Inner projections for two particles on a 3-sphere, with Lorentzian repulsion

Two spin-½ fermions on the surface of a 3-sphere in ℝ⁴ have H = −½(∇₁² + ∇₂²) + V, with V = 10/(1 + r²) along the chord r, for unit radius. E is the lowest level of symmetry ¹D°, whose states are functions of r times (x₁y₂ − x₂y₁)(z₁ − z₂) + (x₁z₂ − x₂z₁)(y₁ − y₂).

Bounds are rounded outwards (lower ones down, upper ones up). Gaps come from the printed numbers.

Write the state as f(r) times the free state with orbital momenta 1 and 2. On f, H = 11/2 + K + V, and means ⟨…⟩ have the weight r⁶(4 − r²)^(3/2) on [0, 2]. Here Krᵏ = ¼k(k + 10) rᵏ − k(k + 5) rᵏ⁻², so Kr² = −14 + 6r² and Kr³ = −24r + (39/4)r³. Its levels are 0, 6, 14, … ⟨Krᵏ⟩ = 0 and ⟨r⟩ = μ = (16384/3465)/π ≈ 1.505105 give ⟨r²⟩ = 7/3, ⟨r³⟩ = (32/13)μ, ⟨r⁴⟩ = 6, ⟨r⁵⟩ = (256/39)μ, ⟨r⁶⟩ = 33/2, ⟨r⁷⟩ = (4096/221)μ and ⟨r⁸⟩ = 143/3.

Schwarz's inequality gives V ≥ |g⟩⟨g|/⟨g²/V⟩ for any g. Choosing g = (K − ε)f makes this weaker repulsion solvable: it lifts as many of K's levels above ε as the quadratic form G = ⟨fg⟩ + ⟨g²/V⟩ has negative directions. Try f = 1, with Kf = 0 and 1/V = (1 + r²)/10:
⟨(1 + r²)f²⟩ = ⟨1 + r²⟩ = 1 + 7/3 = 10/3.
So G = (1/3)ε² − ε, negative from 0 to 3.000. Hence E − 11/2 ≥ 3.000.

At ε = 3.08, one level must be lifted:
f = 1 + 0.48r² − 0.081r³
g = −9.8 + 1.944r + 1.4016r² − 0.54027r³
⟨fg⟩ ≈ ⟨−9.8 + 1.944r − 3.3024r² + 1.18665r³ + 0.515304r⁴ − 0.3728592r⁵ + 0.04376187r⁶⟩ ≈ −10.05312
⟨g²/V⟩ ≈ ⟨9.604 − 3.81024r + 7.2347776r² − 2.2063687r³ − 2.3828311r⁴ + 1.4524228r⁵ + 0.015580447r⁶ − 0.15144849r⁷ + 0.029189167r⁸⟩ ≈ 10.05217.
G ≈ −0.00095 < 0, so E − 11/2 ≥ 3.08. Bazley's projection on 1, 2, 4 and 8 of K's eigenfunctions gives 3.000, 3.0778, 3.080301 and 3.080315789.

Building f from the first n of 1, r², r³, …, with Rayleigh–Ritz in the same, encloses E − 11/2. Gaps are relative to V's shift of this level, about 3.08.
n | lower | upper | gap | time
2 | 3.0778 | 3.0813 | 0.11% | 10 ms
3 | 3.080280 | 3.080323 | 0.0014% | 9 ms
4 | 3.08031556 | 3.08031582 | 8.4×10⁻⁶% | 10 ms
6 | 3.080315770 | 3.080315794 | 7.8×10⁻⁷% | 30 ms
So, with Bazley's lower bound, 8.580315789 ≤ E ≤ 8.580315794.